Three Coulomb attractions of strengths 4, 1 and 1 between masses 1, 1 and 4

In the 3D continuum (ħ = 1), three particles with masses 1, 1 and 4 have
H = p₁²/2 + p₂²/2 + p₃²/8 − 4/r₁₂ − 1/r₁₃ − 1/r₂₃.
E is the bottom of the spectrum at zero total momentum, with no exchange symmetry imposed.

Final and intermediate bounds are rounded outwards (lower ones down, upper ones up), with their coefficients rounded in the safe direction and the minima after the result to the nearest. Gaps come from the printed bounds.

1. Pairs. If the momentum k is conjugate to a separation r, then ak² − g/r is a hydrogen atom, so at least −g²/(4a). A sum of such terms is at least the sum of their minima. If each particle splits its kinetic energy equally among its pairs, they get a = 1/2, 5/16, 5/16, and E ≥ −(16/(1/2) + 2/(5/16))/4 = −9.6.

2. Pairs at zero total momentum. Each of these momenta is conjugate to its pair's separation, and is squared using p₁ + p₂ + p₃ = 0:
k₁₂ = p₁/2 − p₂/2, k₁₂² = p₁²/2 + p₂²/2 − p₃²/4
k₁₃ = p₁/3 − 2p₃/3, k₁₃² = p₁²/3 − 2p₂²/9 + 2p₃²/3
k₂₃ = p₂/3 − 2p₃/3, k₂₃² = −2p₁²/9 + p₂²/3 + 2p₃²/3
The kinetic energy is at least 0.94k₁₂² + 0.27k₁₃² + 0.27k₂₃², term by term:
p₁²: (1/2)·0.94 + (1/3)·0.27 − (2/9)·0.27 = 1/2
p₂²: (1/2)·0.94 − (2/9)·0.27 + (1/3)·0.27 = 1/2
p₃²: −(1/4)·0.94 + (2/3)·0.27 + (2/3)·0.27 = 1/8
So E ≥ −(16/0.94 + 2/0.27)/4 = −7750/1269 ≥ −6.108.

3. Local energy. The positive ψ = exp(−2r₁₂ − 0.8r₁₃ − 0.8r₂₃) cancels every 1/r, and by Barta's inequality E is at least the least value of
Hψ/ψ = −4 − 0.4 − 0.4 − 1.6·cos θ₁ − 1.6·cos θ₂ − 0.16·cos θ₃,
where θᵢ is the triangle's angle at i. With unit vectors eᵢ along the opposite sides, taken round the triangle, Σ wᵢ cos θᵢ = w₁w₂w₃(Σ 1/wᵢ² − |Σ eᵢ/wᵢ|²)/2. Here that vector's length is at least 25/4 − 5/8 − 5/8 ≥ 0, so the cosine terms are largest on a line with particle 3 in the middle, where they give 1.6 + 1.6 − 0.16 = 3.04. So E ≥ −7.84.

4. A trial state. Any state's mean energy bounds E from above. Put r₁₂ = x + y, r₁₃ = x + z, r₂₃ = y + z, with volume r₁₂r₁₃r₂₃ dx dy dz. For the weight exp(−αx − βy − γz), let Π = αβγ. In units of 1/Π³, the overlap (the integral of 1) is 2(α + β + γ)(αβ + αγ + βγ) − 4Π, and the integral of 1/r₁₂ is 2α²β² + (α + β + γ)Π. By parts, ψ = e^(−F) has ⟨p²⟩ = ⟨∇²F⟩/2. Take ψ = exp(−5r₁₂/2 − 3r₁₃/2 − 3r₂₃/2).
ψ² has (α, β, γ) = (8, 8, 6), Π = 384 and overlap 2·22·160 − 4·384 = 5504. 1/r₁₂ gives 2·64² + 8448 = 16640, 1/r₁₃ gives 2·48² + 8448 = 13056 and 1/r₂₃ gives 2·48² + 8448 = 13056.
Then p₁² gives (5/2)·16640 + (3/2)·13056 = 61184, p₂² gives (5/2)·16640 + (3/2)·13056 = 61184 and p₃² gives (3/2)·13056 + (3/2)·13056 = 39168. The kinetic energy is (1/2)·61184 + (1/2)·61184 + (1/8)·39168 = 66080 and the net attraction is 4·16640 + 13056 + 13056 = 92672.
Multiplying the exponents by λ gives ⟨H⟩ ≤ 12.006λ² − 16.837λ. At λ ≈ 0.7012, E ≤ −16.837²/(4·12.006) ≤ −5.902.

Result: −6.108 ≤ E ≤ −5.902. Relative to the trial state's total binding, 5.902, the gaps are 62.7% (equal shares), 3.5% (tuned shares) and 32.8% (local energy). A large basis gives −5.931 (uncertified), 0.177 above the lower bound and 0.029 below the upper.

In the trial state at λ = 0.7012, ⟨p₁²⟩ ≈ 5.4657, ⟨p₂²⟩ ≈ 5.4657 and ⟨p₃²⟩ ≈ 3.4989. The pair terms of step 2 then average:
12: 0.94·4.5910 − 4·2.1199 ≈ −4.164, against the minimum −4.255
13: 0.27·2.9399 − 1.6633 ≈ −0.870, against the minimum −0.926
23: 0.27·2.9399 − 1.6633 ≈ −0.870, against the minimum −0.926

Second case. Three particles with masses 1, 1 and 4 have
H = p₁²/2 + p₂²/2 + p₃²/8 − 4/r₁₂ − 1/r₁₃ − 2/r₂₃.

1. Pairs. If each particle splits its kinetic energy equally among its pairs, they get a = 1/2, 5/16, 5/16, and E ≥ −(16/(1/2) + 1/(5/16) + 4/(5/16))/4 = −12.

2. Pairs at zero total momentum.
k₁₂ = 0.57p₁ − 0.43p₂, k₁₂² = 0.57p₁² + 0.43p₂² − 0.2451p₃²
k₁₃ = p₁/2 − p₃/2, k₁₃² = p₁²/2 − p₂²/4 + p₃²/2
k₂₃ = 0.45p₂ − 0.55p₃, k₂₃² = −0.2475p₁² + 0.45p₂² + 0.55p₃²
The kinetic energy is at least 0.861k₁₂² + 0.221k₁₃² + 0.41k₂₃², term by term:
p₁²: 0.57·0.861 + (1/2)·0.221 − 0.2475·0.41 ≤ 1/2
p₂²: 0.43·0.861 − (1/4)·0.221 + 0.45·0.41 ≤ 1/2
p₃²: −0.2451·0.861 + (1/2)·0.221 + 0.55·0.41 ≤ 1/8
So E ≥ −(16/0.861 + 1/0.221 + 4/0.41)/4 ≥ −8.217.

3. Local energy. The positive ψ = exp(−2r₁₂ − 0.8r₁₃ − 1.6r₂₃) cancels every 1/r, and by Barta's inequality E is at least the least value of
Hψ/ψ = −4 − 0.4 − 1.6 − 1.6·cos θ₁ − 3.2·cos θ₂ − 0.32·cos θ₃,
where θᵢ is the triangle's angle at i. With unit vectors eᵢ along the opposite sides, taken round the triangle, Σ wᵢ cos θᵢ = w₁w₂w₃(Σ 1/wᵢ² − |Σ eᵢ/wᵢ|²)/2. Here that vector's length is at least 25/8 − 5/16 − 5/8 ≥ 0, so the cosine terms are largest on a line with particle 3 in the middle, where they give 3.2 + 1.6 − 0.32 = 4.48. So E ≥ −10.48.

4. A trial state. Take ψ = exp(−2r₁₂ − 3r₁₃/2 − 2r₂₃).
ψ² has (α, β, γ) = (7, 8, 7), Π = 392 and overlap 2·22·161 − 4·392 = 5516. 1/r₁₂ gives 2·56² + 8624 = 14896, 1/r₁₃ gives 2·49² + 8624 = 13426 and 1/r₂₃ gives 2·56² + 8624 = 14896.
Then p₁² gives 2·14896 + (3/2)·13426 = 49931, p₂² gives 2·14896 + 2·14896 = 59584 and p₃² gives (3/2)·13426 + 2·14896 = 49931. The kinetic energy is (1/2)·49931 + (1/2)·59584 + (1/8)·49931 = 487991/8 and the net attraction is 4·14896 + 13426 + 2·14896 = 102802.
Multiplying the exponents by λ gives ⟨H⟩ ≤ 11.059λ² − 18.637λ. At λ ≈ 0.8426, E ≤ −18.637²/(4·11.059) ≤ −7.851.

Result: −8.217 ≤ E ≤ −7.851. Relative to the trial state's total binding, 7.851, the gaps are 52.8% (equal shares), 4.7% (tuned shares) and 33.5% (local energy). A large basis gives −7.897 (uncertified).

Since ⟨k²⟩ ≥ ⟨1/r⟩², step 2 also shows that the true ground state has Σ a(⟨1/r⟩ − g/(2a))² ≤ 8.217 − 7.851 = 0.366. Hence
⟨1/r₁₂⟩ lies within √(0.366/0.861) of 4/(2·0.861), so between 1.67 and 2.98; the trial state has 2.28.
⟨1/r₁₃⟩ lies within √(0.366/0.221) of 1/(2·0.221), so between 0.97 and 3.55; the trial state has 2.05.
⟨1/r₂₃⟩ lies within √(0.366/0.41) of 2/(2·0.41), so between 1.49 and 3.39; the trial state has 2.28.

Third case. Three particles with masses 1, 1 and 4 have
H = p₁²/2 + p₂²/2 + p₃²/8 − 4/r₁₂ − 1/r₁₃ − 4/r₂₃.

1. Pairs. If each particle splits its kinetic energy equally among its pairs, they get a = 1/2, 5/16, 5/16, and E ≥ −(16/(1/2) + 1/(5/16) + 16/(5/16))/4 = −21.6.

2. Pairs at zero total momentum.
k₁₂ = 0.7p₁ − 0.3p₂, k₁₂² = 0.7p₁² + 0.3p₂² − 0.21p₃²
k₁₃ = 3p₁/4 − p₃/4, k₁₃² = 3p₁²/4 − 3p₂²/16 + p₃²/4
k₂₃ = 0.58p₂ − 0.42p₃, k₂₃² = −0.2436p₁² + 0.58p₂² + 0.42p₃²
The kinetic energy is at least 0.715k₁₂² + 0.177k₁₃² + 0.549k₂₃², term by term:
p₁²: 0.7·0.715 + (3/4)·0.177 − 0.2436·0.549 ≤ 1/2
p₂²: 0.3·0.715 − (3/16)·0.177 + 0.58·0.549 ≤ 1/2
p₃²: −0.21·0.715 + (1/4)·0.177 + 0.42·0.549 ≤ 1/8
So E ≥ −(16/0.715 + 1/0.177 + 16/0.549)/4 ≥ −14.30.

3. Local energy. The positive ψ = exp(−2r₁₂ − 0.8r₁₃ − 3.2r₂₃) cancels every 1/r, and by Barta's inequality E is at least the least value of
Hψ/ψ = −4 − 0.4 − 6.4 − 1.6·cos θ₁ − 6.4·cos θ₂ − 0.64·cos θ₃,
where θᵢ is the triangle's angle at i. With unit vectors eᵢ along the opposite sides, taken round the triangle, Σ wᵢ cos θᵢ = w₁w₂w₃(Σ 1/wᵢ² − |Σ eᵢ/wᵢ|²)/2. Here that vector's length is at least 25/16 − 5/32 − 5/8 ≥ 0, so the cosine terms are largest on a line with particle 3 in the middle, where they give 6.4 + 1.6 − 0.64 = 7.36. So E ≥ −18.16.

4. A trial state. Take ψ = exp(−r₁₂/2 − r₁₃/2 − r₂₃).
ψ² has (α, β, γ) = (2, 3, 3), Π = 18 and overlap 2·8·21 − 4·18 = 264. 1/r₁₂ gives 2·6² + 144 = 216, 1/r₁₃ gives 2·6² + 144 = 216 and 1/r₂₃ gives 2·9² + 144 = 306.
Then p₁² gives (1/2)·216 + (1/2)·216 = 216, p₂² gives (1/2)·216 + 306 = 414 and p₃² gives (1/2)·216 + 306 = 414. The kinetic energy is (1/2)·216 + (1/2)·414 + (1/8)·414 = 1467/4 and the net attraction is 4·216 + 216 + 4·306 = 2304.
Multiplying the exponents by λ gives ⟨H⟩ ≤ 1.3893λ² − 8.7272λ. At λ ≈ 3.141, E ≤ −8.7272²/(4·1.3893) ≤ −13.70.

Result: −14.30 ≤ E ≤ −13.70. Relative to the trial state's total binding, 13.70, the gaps are 57.7% (equal shares), 4.4% (tuned shares) and 32.6% (local energy). A large basis gives −13.79 (uncertified).

Since ⟨k²⟩ ≥ ⟨1/r⟩², step 2 also shows that the true ground state has Σ a(⟨1/r⟩ − g/(2a))² ≤ 14.30 − 13.70 = 0.6. Hence
⟨1/r₁₂⟩ lies within √(0.6/0.715) of 4/(2·0.715), so between 1.88 and 3.72; the trial state has 2.57.
⟨1/r₁₃⟩ lies within √(0.6/0.177) of 1/(2·0.177), so between 0.98 and 4.67; the trial state has 2.57.
⟨1/r₂₃⟩ lies within √(0.6/0.549) of 4/(2·0.549), so between 2.59 and 4.69; the trial state has 3.64.